A sum of squares for the ionic Hubbard model on two triangles that share a side

The operator cᵢσ removes an electron of spin σ, with nᵢσ = c†ᵢσcᵢσ and nᵢ = nᵢ↑ + nᵢ↓. Summing over both spins, over all sites and over the bonds 1–2, 1–3, 2–3, 2–4, 3–4, H = −Σ t(c†ᵢσcⱼσ + h.c.) + Σ U nᵢ↑nᵢ↓ + Σ ε nᵢ. There are N particles. Enclose the lowest eigenvalue E₀ for
  (a) t = −1 on 2–3 and 1 elsewhere; U = 2; ε = 0 on sites 1, 4 and 2 elsewhere; N = 2
  (b) t = 3 on 2–4, 3–4 and 1 elsewhere; U = 2; ε = 0 on sites 1, 4 and 1 elsewhere; N = 4

Bounds are rounded outwards (lower ones down, upper ones up). Unless stated otherwise, percentages come from the rounded numbers as printed.

(a) The aim is to write the energy as a constant plus squares A†A, whose means cannot be negative. H is unchanged by complex conjugation, ↑ ↔ ↓ and the site permutations (1 4) and (2 3). Average the ground state over the group that these generate, and write ≃ between operators that then have equal means. Then H ≃ 8n₂↑ − 16c†₁↑c₂↑ + 4c†₂↑c₃↑ + 4n₁↑n₁↓ + 4n₂↑n₂↓. Take
  A₁ = 4c₁↑ − 5c₂↑ − 7c₃↑ + 3c₄↑ − 2n₄↓c₄↑
    A₁†A₁ = 16n₁↑ + 25n₂↑ + 49n₃↑ + 9n₄↑ − 8n₄↑n₄↓ − (20c†₁↑c₂↑ + 28c†₁↑c₃↑ − 12c†₁↑c₄↑ − 35c†₂↑c₃↑ + 15c†₂↑c₄↑ + 21c†₃↑c₄↑ + 8n₄↓c†₁↑c₄↑ − 10n₄↓c†₂↑c₄↑ − 14n₄↓c†₃↑c₄↑ + h.c.) ≃ 25n₁↑ + 74n₂↑ − 168c†₁↑c₂↑ + 24c†₁↑c₄↑ + 70c†₂↑c₃↑ − 8n₁↑n₁↓ + 48n₁↑c†₁↓c₂↓ − 16n₁↑c†₁↓c₄↓
  A₂ = 2c†₁↑ + c†₂↑ + c†₃↑ + 3c†₄↑ − 2n₄↓c†₄↑
    A₂†A₂ = 15 − 4n₁↑ − n₂↑ − n₃↑ − 9n₄↑ − 8n₄↓ + 8n₄↑n₄↓ − (2c†₁↑c₂↑ + 2c†₁↑c₃↑ + 6c†₁↑c₄↑ + c†₂↑c₃↑ + 3c†₂↑c₄↑ + 3c†₃↑c₄↑ − 4n₄↓c†₁↑c₄↑ − 2n₄↓c†₂↑c₄↑ − 2n₄↓c†₃↑c₄↑ + h.c.) ≃ 15 − 21n₁↑ − 2n₂↑ − 20c†₁↑c₂↑ − 12c†₁↑c₄↑ − 2c†₂↑c₃↑ + 8n₁↑n₁↓ + 8n₁↑c†₁↓c₂↓ + 8n₁↑c†₁↓c₄↓
  A₃ = 3n₁↑ − 6c†₁↑c₃↑ + 4n₁↑n₁↓
    A₃†A₃ = 9n₁↑ + 36n₃↑ + 40n₁↑n₁↓ − 36n₁↑n₃↑ − (18c†₁↑c₃↑ + 24n₁↓c†₁↑c₃↑ + h.c.) ≃ 9n₁↑ + 36n₂↑ − 36c†₁↑c₂↑ + 40n₁↑n₁↓ − 36n₁↑n₂↑ − 48n₁↑c†₁↓c₂↓
  (Σn − 2) ≃ −2 + 4n₁↑ + 4n₂↑, whose mean is 0
Let W = 3A₁†A₁ + 6A₂†A₂ + 4A₃†A₃ + 4(Σn − 2), and compare it with the energy term by term:
operator | coefficient in W | in 48H
c†₁↑c₂↑ | 3·(−168) + 6·(−20) + 4·(−36) = −768 | −768
c†₂↑c₃↑ | 3·70 + 6·(−2) = 198 | 192
n₁↑n₁↓ | 3·(−8) + 6·8 + 4·40 = 184 | 192
n₂↑n₂↓ | 0 | 192
n₂↑ | 3·74 + 6·(−2) + 4·36 + 4·4 = 370 | 384
n₁↑ | 3·25 + 6·(−21) + 4·9 + 4·4 = 1 | 0
c†₁↑c₄↑ | 3·24 + 6·(−12) = 0 | 0
n₁↑c†₁↓c₄↓ | 3·(−16) + 6·8 = 0 | 0
n₁↑c†₁↓c₂↓ | 3·48 + 6·8 + 4·(−48) = 0 | 0
n₁↑n₂↑ | 4·(−36) = −144 | 0
1 | 6·15 + 4·(−2) = 82 | 0
So 48H ≃ W − 82 − n₁↑ + 14n₂↑ − 6c†₂↑c₃↑ + 8n₁↑n₁↓ + 144n₁↑n₂↑ + 192n₂↑n₂↓. As ⟨W⟩ ≥ 0 and products of n's have means in [0, 1] and the other terms in [−½, ½], E₀ ≥ (−82 − 1 − 3)/48 = −43/24 ≥ −1.7917.

For an upper bound, fill the orbital (2, 1, 1, 2) with both spins. Then γᵢⱼ = ⟨c†ᵢcⱼ⟩ for one spin is the sum of vᵢvⱼ/|v|² over the orbitals v, so γ₁₁ = γ₄₄ = 2/5, γ₂₂ = γ₃₃ = γ₂₃ = 1/10, γ₁₂ = γ₁₃ = γ₂₄ = γ₃₄ = 1/5. By Wick's theorem, ⟨nᵢnⱼ⟩ = γᵢᵢγⱼⱼ − γᵢⱼ², without the last term for opposite spins, so ⟨n₁↑n₁↓⟩ = ⟨n₄↑n₄↓⟩ = 4/25, ⟨n₂↑n₂↓⟩ = ⟨n₃↑n₃↓⟩ = 1/100. This gives −16·(1/5) + 4·(1/10) = −14/5 from the hopping, 4·(4/25) + 4·(1/100) = 17/25 from the interaction and 8·(1/10) = 4/5 from the site terms. So ⟨H⟩ = −1.32.

Hence −1.7917 ≤ E₀ ≤ −1.32, a gap of 17% of the energy that the trial state gains by hopping (2.8). Numerically (uncertified) E₀ ≈ −1.5885, so the upper bound has 57% of the slack. Of the unrounded lower bound's slack in the ground state, in shares rounded to add up, the squares in turn hold 5%, 23%, 11%, and the leftover terms 61%.

(b) H is unchanged by complex conjugation, ↑ ↔ ↓ and the site permutation (2 3). Average the ground state over the group that these generate, and write ≃ between operators that then have equal means. Then H ≃ 4n₂↑ − 8c†₁↑c₂↑ − 4c†₂↑c₃↑ − 24c†₂↑c₄↑ + 2n₁↑n₁↓ + 4n₂↑n₂↓ + 2n₄↑n₄↓. Take
  A₁ = 4c₁↑ − 7c₂↑ − 7c₃↑ + 10c₄↑ + n₄↓c₄↑
    A₁†A₁ = 16n₁↑ + 49n₂↑ + 49n₃↑ + 100n₄↑ + 21n₄↑n₄↓ − (28c†₁↑c₂↑ + 28c†₁↑c₃↑ − 40c†₁↑c₄↑ − 49c†₂↑c₃↑ + 70c†₂↑c₄↑ + 70c†₃↑c₄↑ − 4n₄↓c†₁↑c₄↑ + 7n₄↓c†₂↑c₄↑ + 7n₄↓c†₃↑c₄↑ + h.c.) ≃ 16n₁↑ + 98n₂↑ + 100n₄↑ − 112c†₁↑c₂↑ + 80c†₁↑c₄↑ + 98c†₂↑c₃↑ − 280c†₂↑c₄↑ + 21n₄↑n₄↓ + 8n₄↑c†₁↓c₄↓ − 28n₄↑c†₂↓c₄↓
  A₂ = 2c†₁↑ − 5c†₄↑ + 5n₄↓c†₄↑
    A₂†A₂ = 29 − 4n₁↑ − 25n₄↑ − 25n₄↓ + 25n₄↑n₄↓ + (10c†₁↑c₄↑ − 10n₄↓c†₁↑c₄↑ + h.c.) ≃ 29 − 4n₁↑ − 50n₄↑ + 20c†₁↑c₄↑ + 25n₄↑n₄↓ − 20n₄↑c†₁↓c₄↓
  A₃ = 4c†₁↑ + 11c†₂↑ + 11c†₃↑ + 13c†₄↑ − n₄↓c†₄↑
    A₃†A₃ = 427 − 16n₁↑ − 121n₂↑ − 121n₃↑ − 169n₄↑ − 25n₄↓ + 25n₄↑n₄↓ − (44c†₁↑c₂↑ + 44c†₁↑c₃↑ + 52c†₁↑c₄↑ + 121c†₂↑c₃↑ + 143c†₂↑c₄↑ + 143c†₃↑c₄↑ − 4n₄↓c†₁↑c₄↑ − 11n₄↓c†₂↑c₄↑ − 11n₄↓c†₃↑c₄↑ + h.c.) ≃ 427 − 16n₁↑ − 242n₂↑ − 194n₄↑ − 176c†₁↑c₂↑ − 104c†₁↑c₄↑ − 242c†₂↑c₃↑ − 572c†₂↑c₄↑ + 25n₄↑n₄↓ + 8n₄↑c†₁↓c₄↓ + 44n₄↑c†₂↓c₄↓
  A₄ = c†₁↑c†₁↓ (a Q condition, as squares of pairs c†c† are called)
    A₄†A₄ = 1 − n₁↑ − n₁↓ + n₁↑n₁↓ ≃ 1 − 2n₁↑ + n₁↑n₁↓
  (Σn − 4) ≃ −4 + 2n₁↑ + 4n₂↑ + 2n₄↑, whose mean is 0
Let W = A₁†A₁ + A₂†A₂ + A₃†A₃ + 70A₄†A₄ + 72(Σn − 4):
operator | in W | in 36H
c†₁↑c₂↑ | −112 − 176 = −288 | −288
c†₂↑c₃↑ | 98 − 242 = −144 | −144
c†₂↑c₄↑ | −280 − 572 = −852 | −864
n₁↑n₁↓ | 70 | 72
n₂↑n₂↓ | 0 | 144
n₄↑n₄↓ | 21 + 25 + 25 = 71 | 72
n₂↑ | 98 − 242 + 72·4 = 144 | 144
n₁↑ | 16 − 4 − 16 + 70·(−2) + 72·2 = 0 | 0
c†₁↑c₄↑ | 80 + 20 − 104 = −4 | 0
n₄↑c†₁↓c₄↓ | 8 − 20 + 8 = −4 | 0
n₄↑c†₂↓c₄↓ | −28 + 44 = 16 | 0
n₄↑ | 100 − 50 − 194 + 72·2 = 0 | 0
1 | 29 + 427 + 70 + 72·(−4) = 238 | 0
So 36H ≃ W − 238 + 4c†₁↑c₄↑ − 12c†₂↑c₄↑ + 2n₁↑n₁↓ + 144n₂↑n₂↓ + n₄↑n₄↓ + 4n₄↑c†₁↓c₄↓ − 16n₄↑c†₂↓c₄↓. Thus E₀ ≥ (−238 − 2 − 6 − 2 − 8)/36 = −64/9 ≥ −7.1112.

For an upper bound, fill the orthogonal orbitals (−1, 2, 2, 3) and (4, 1, 1, 0) with both spins. Then γ₁₁ = 17/18, γ₂₂ = γ₃₃ = γ₂₃ = 5/18, γ₄₄ = 1/2, γ₁₂ = γ₁₃ = 1/9, γ₂₄ = γ₃₄ = 1/3. By Wick's theorem, ⟨n₁↑n₁↓⟩ = 289/324, ⟨n₂↑n₂↓⟩ = ⟨n₃↑n₃↓⟩ = 25/324, ⟨n₄↑n₄↓⟩ = 1/4. This gives −8·(1/9) − 4·(5/18) − 24·(1/3) = −10 from the hopping, 2·(289/324) + 4·(25/324) + 2·(1/4) = 70/27 from the interaction and 4·(5/18) = 10/9 from the site terms. So ⟨H⟩ = −170/27 ≤ −6.2962.

Hence −7.1112 ≤ E₀ ≤ −6.2962, a gap of 8.2% of the energy that the trial state gains by hopping (10). Numerically E₀ ≈ −6.3800, so the lower bound has 90% of the slack. The squares hold 1%, 13%, 7%, 1%, and the leftover terms 78%.